Weighted Anderson clusters for the spin-(½, 1) Heisenberg comb

Each cell n ∈ ℤ has spins aₙ and bₙ of lengths ½ and 1 (ħ = 1), and

H = Σₙ [aₙ·aₙ₊₁ − aₙ·bₙ].

Bound the ground-state energy per cell, e, by sharing each coupling among its copies in a finite cluster, equally and then optimally.

Gaps and percentage ranges come from the printed, rounded bounds, and the ranges are rounded outwards (lower ends down, upper ends up).

If the translates of K add up to H, then e is at least K's lowest level. All bounds are verified and rounded outwards. On the consecutive sites a₁, b₁, a₂, equal shares give

K = a₁·a₂ − a₁·b₁.

For total spin 1, with a₁ + b₁ of length ½ or 3/2, the matrix is [[11/12, −√2/3], [−√2/3, −11/12]]. The sectors of K begin at 1.25 for total spin 0 (1 multiplet), −√17/4 ≈ −1.031 for 1 (2) and −0.25 for 2 (1). So e ≥ −1.031.

On the consecutive sites a₁, b₁, a₂, b₂, a₃ (written a₁…a₃), equal shares give

K = (1/2) (a₁·a₂ + a₂·a₃) − (1/2) (a₁·b₁ + a₂·b₂).

The sectors of K begin at −0.928 for total spin ½ (6 multiplets), −0.875 for 3/2 (7), −0.760 for 5/2 (4) and −0.25 for 7/2 (1). So e ≥ −0.928.

The lowest multiplet has ⟨a₁·a₂⟩ = −0.41 and ⟨a₂·a₃⟩ = −0.50; ⟨a₁·b₁⟩ = 0.477 and ⟨a₂·b₂⟩ = 0.468. To first order, moving part of a positive coupling to a copy with a higher mean, or of a negative coupling to a copy with a lower mean, raises the level, though the joint optimum need not follow this for every copy. Optimizing and rounding gives

K = 0.6 a₁·a₂ + 0.4 a₂·a₃ − 0.6 a₁·b₁ − 0.4 a₂·b₂.

The sectors of K begin at −0.924 for total spin ½, −0.869 for 3/2, −0.752 for 5/2 and −0.25 for 7/2. So e ≥ −0.924.

Matrix-product states of bond dimension χ give e ≤ −0.832 (χ = 2), −0.848 (χ = 4), −0.851 (χ = 8) and −0.853 (χ = 16 to 48). For 10 of the 16 clusters tried, picked by their results, the table has the lower bound with equal shares, that level's total spin, and the bound with optimized shares. A gap is the distance to −0.853 as a fraction of |e| ≈ 0.853.

cluster | spins | states | equal shares | total spin | gap | optimized | gap | time
a₁b₁a₂ | 3 | 12 | −1.031 | 1 | 21% | −1.031 | 21% | 0.01 s
a₁…b₂ | 4 | 36 | −1.031 | 0 | 21% | −1.031 | 21% | 0.01 s
a₁…a₃ | 5 | 72 | −0.928 | ½ | 8.8% | −0.924 | 8.3% | 0.01 s
a₁…b₃ | 6 | 216 | −0.907 | 3/2 | 6.3% | −0.906 | 6.2% | 0.02 s
a₁…a₄ | 7 | 432 | −0.904 | 1 | 6.0% | −0.890 | 4.3% | 0.09 s
a₁…b₄ | 8 | 1296 | −0.899 | 0 | 5.4% | −0.888 | 4.1% | 0.2 s
a₁…a₅ | 9 | 2592 | −0.893 | ½ | 4.7% | −0.878 | 2.9% | 0.5 s
b₁…b₅ | 9 | 3888 | −0.899 | 1 | 5.4% | −0.888 | 4.1% | 0.3 s
a₁…b₅ | 10 | 7776 | −0.882 | 3/2 | 3.4% | −0.873 | 2.3% | 0.7 s
a₁…a₆ | 11 | 15552 | −0.884 | 1 | 3.6% | −0.870 | 2.0% | 2 s

So −0.870 ≤ e ≤ −0.853. The lower bound comes from the row a₁…a₆, whose shares are listed below. The cluster b₁…b₅, which cuts a₁·a₂, a₁·b₁ on the left and a₅·a₆ on the right, leaves an optimized gap of 0.035, which is 1.4 times the 0.025 of a₁…a₅, which cuts a₀·a₁ on the left and a₅·a₆, a₅·b₅ on the right. On a₁…a₅ optimizing gains 0.015. With the rest kept equal, reweighting aₙ·aₙ₊₁ alone recovers 83% of the unrounded gain; aₙ·bₙ alone, 5% (separate gains need not add up).

On a₁…a₆, the rounded shares below, listed from left to right, prove e ≥ −0.870. At the optimum, some state of the lowest level gives all copies of a term one mean. The means are uncertified.

term | copies' means at equal shares | new shares | common mean at the optimum | trial state
aₙ·aₙ₊₁ | −0.45, −0.36, −0.39, −0.34, −0.52 | 0.13, 0.27, 0.32, 0.22, 0.06 | −0.397 | −0.380
aₙ·bₙ | 0.47, 0.47, 0.47, 0.47, 0.46 | −0.08, −0.17, −0.35, −0.3, −0.1 | 0.472 | 0.473

The classical energy is −0.75, so fluctuations deepen it by 13.7 to 16.0%. Linear spin-wave theory gives −0.8417, above [−0.870, −0.853].

With coupling J on aₙ·bₙ, the cluster a₁…a₃ has these rounded best shares. The upper bounds use χ ≤ 16.

J | equal-share bound | shares of aₙ·aₙ₊₁ | aₙ·bₙ | e ≥ | e ≤
−0.25 | −0.592 | 0.54, 0.46 | −0.125, −0.125 | −0.591 | −0.519
−0.5 | −0.698 | 0.55, 0.45 | −0.3, −0.2 | −0.696 | −0.623
−1.5 | −1.168 | 0.65, 0.35 | −1.05, −0.45 | −1.163 | −1.093
−2 | −1.411 | 0.65, 0.35 | −1.5, −0.5 | −1.406 | −1.337